Nine strictly correlated electrons in a harmonic dot

In the continuous plane, nine electrons have the angle-averaged density ρ of oscillator orbitals of unit length. By radial nodes and angular momentum, the occupations are 1 in (0, 0), 2 in (0, 1), 1 in (1, 0), 2 in (0, 2), 2 in (1, 1) and 1 in (0, 3). Pairs at distance d repel with w = 1/d. V is the least mean repulsion of any plan, a joint distribution of the 9 positions with density ρ.

Bounds on V and on integrals are rounded outwards (lower ones down, upper ones up), and percentages come from the printed numbers unless stated otherwise. The tangent's constant term is rounded down.

For a closed-form bound, project each position stereographically to a unit vector X in three dimensions, with r = 1.4 on the equator. Then 1/d = cc′/|X − X′| for c² = 2.8/(1.96 + r²). By its tangent in |X − X′|² near 1.5², 1/|X − X′| is at least 0.7037 + 0.2963 X·X′. The pair sums are squares of Σc and ΣcX less self-terms, and a mean square is at least the squared mean. With ∫ρc ≥ 7.372, ∫ρc² ≤ 6.336 and |∫ρcX| ≥ 0.58, this gives V ≥ ½[0.7037(7.372² − 6.336) + 0.2963(0.58² − 6.336)] ≥ 16.0.

Upper bounds. The mean number N(r) within r is 1, 2, … at r = 0.674, 0.965, 1.22, 1.46, 1.68, 1.89, 2.11, 2.41. Cut ρ into 1800 thin annuli of equal weight, deal them into 200 equally likely configurations, optimize each one's angles and rotate it at random. Placing electrons at N(r) = t, 1 + t, 2 + t, … for 0 < t < 1 gives V ≤ 17.6134, the zigzag t, 2 − t, 2 + t, 4 − t, 4 + t, … gives 17.5488, and annealing the deal gives 17.5311 (5 s).

Lower bounds. Suppose w ≥ g = u(r) + u(r′) + Σ_{l≤L} K_l(r, r′) cos lθ at all radii and mutual angles θ, where each kernel K_l is positive semidefinite. Summed over all pairs and self-pairs, its term is a sum of squared multipole moments, which average at least those of ρ (zero for l > 0). So V ≥ 8∫ρu + ½∬ρρK₀ − ½Σ∫ρK_l(r, r). A semidefinite program finds g in 18 radial splines, and interval arithmetic checks it everywhere, lowering it slightly where needed. Gaps to the best plan are relative to its repulsion:
L | unknowns | V ≥ | gap | time | g at r = r′ = 1.6
0 | 171 | 12.7667 | 27% | 4 s | 0.312
1 | 342 | 16.0382 | 8.5% | 5 s | 0.439 + 0.176 cos θ
2 | 513 | 17.0835 | 2.6% | 7 s | 0.511 + 0.279 cos θ + 0.081 cos 2θ
3 | 684 | 17.4278 | 0.59% | 8 s | 0.556 + 0.347 cos θ + 0.131 cos 2θ + 0.039 cos 3θ
4 | 855 | 17.5083 | 0.13% | 10 s | 0.581 + 0.385 cos θ + 0.162 cos 2θ + 0.061 cos 3θ + 0.015 cos 4θ
6 | 1197 | 17.5162 | 0.085% | 11 s | 0.591 + 0.400 cos θ + 0.174 cos 2θ + 0.070 cos 3θ + 0.022 cos 4θ + 0.004 cos 5θ
8 | 1539 | 17.5167 | 0.082% | 18 s | 0.591 + 0.401 cos θ + 0.174 cos 2θ + 0.071 cos 3θ + 0.023 cos 4θ + 0.004 cos 5θ
Terms of g under 0.0005 in size are left out.

So 17.5167 ≤ V ≤ 17.5311. What follows is uncertified. In the best plan, multipole fluctuations account for 5% of the unrounded gap (l = 0), 14% (l = 1), 6% (l = 2), 5% (l = 3), 3% (l = 4) and 3% (l = 5). The rest is any other l, w − g on the plan's pairs, and discretization.

The bound's derivative approximates the Kantorovich potential v = δV/δρ; a trap −v would balance the repulsion. The last three columns are averages over the best plan, for an electron at r and for the count within r:
r | N(r) | ρ | v − v(2.9) | r² × outward force | distance to nearest neighbour | count's variance
0.31 | 0.20 | 0.68 | 2.98 | 0.03 | 1.3 | 0.16
0.53 | 0.61 | 0.72 | 2.86 | 0.19 | 1.2 | 0.24
0.82 | 1.48 | 0.67 | 2.62 | 0.65 | 1.3 | 0.33
1.1 | 2.52 | 0.57 | 2.30 | 1.46 | 1.3 | 0.48
1.3 | 3.33 | 0.51 | 2.03 | 2.48 | 1.2 | 0.35
1.5 | 4.19 | 0.48 | 1.74 | 3.39 | 1.3 | 0.41
1.7 | 5.11 | 0.44 | 1.44 | 4.28 | 1.3 | 0.14
1.8 | 5.59 | 0.42 | 1.30 | 4.71 | 1.4 | 0.45
2 | 6.52 | 0.35 | 1.01 | 5.48 | 1.5 | 0.28
2.3 | 7.69 | 0.22 | 0.626 | 6.45 | 1.5 | 0.23
2.6 | 8.44 | 0.11 | 0.288 | 7.06 | 1.7 | 0.39
2.9 | 8.81 | 0.042 | 0 | 7.46 | 1.9 | 0.17

How closely the rounded series for g follow w at r = r′ = 1.6 (rounded and not yet lowered, they can slightly exceed it):
θ | w | L = 1 | L = 2 | L = 4 | L = 8
15° | 2.394 | 0.609 | 0.851 | 1.144 | 1.192
30° | 1.207 | 0.591 | 0.793 | 0.988 | 1.010
45° | 0.817 | 0.563 | 0.708 | 0.795 | 0.799
60° | 0.625 | 0.527 | 0.610 | 0.624 | 0.624
75° | 0.513 | 0.485 | 0.513 | 0.505 | 0.509
90° | 0.442 | 0.439 | 0.430 | 0.434 | 0.440
105° | 0.394 | 0.393 | 0.369 | 0.392 | 0.394
120° | 0.361 | 0.351 | 0.331 | 0.361 | 0.361
150° | 0.324 | 0.287 | 0.310 | 0.321 | 0.323
180° | 0.312 | 0.263 | 0.313 | 0.312 | 0.312

Each program's dual is a relaxed pair distribution. In any plan 9 + 2⟨Σ_{i<j} cos lθ⟩ is a mean square, but these distributions need to keep it nonnegative only for l ≤ L:
l | L = 1 | L = 2 | L = 4 | L = 8 | plan
1 | 0.4 | 0.1 | 0.1 | 0.1 | 0.1
2 | −57 | 1.7 | 0.6 | 0.4 | 0.2
3 | 33 | −46 | 4 | 5 | 5
4 | 62 | 38 | 1.4 | 1.4 | 1.1
5 | −24 | 10 | −15 | 0.5 | 0.4
6 | −28 | 43 | 49 | 31 | 37

Some of the plan's configurations, as radii and angles from the outermost, with their repulsion before rounding:
2.6 at 0°, 2.3 at 163°, 2.1 at 82°, 1.8 at 264°, 1.3 at 210°, 1.3 at 319°, 1.1 at 36°, 1.1 at 125°, 0.22 at 261°: repulsion 17.6
3.0 at 0°, 2.3 at 89°, 1.8 at 275°, 1.7 at 162°, 1.7 at 217°, 1.2 at 330°, 1.2 at 38°, 0.92 at 113°, 0.38 at 242°: repulsion 17.4
2.6 at 0°, 2.3 at 141°, 2.0 at 249°, 1.9 at 70°, 1.5 at 308°, 1.4 at 192°, 0.98 at 18°, 0.86 at 117°, 0.48 at 256°: repulsion 17.6
2.4 at 0°, 2.3 at 133°, 2.0 at 246°, 1.8 at 67°, 1.5 at 305°, 1.5 at 188°, 0.87 at 14°, 0.84 at 118°, 0.57 at 248°: repulsion 17.6
3.1 at 0°, 2.0 at 126°, 2.0 at 236°, 1.7 at 61°, 1.7 at 300°, 1.4 at 181°, 1.1 at 1°, 0.64 at 105°, 0.62 at 256°: repulsion 17.4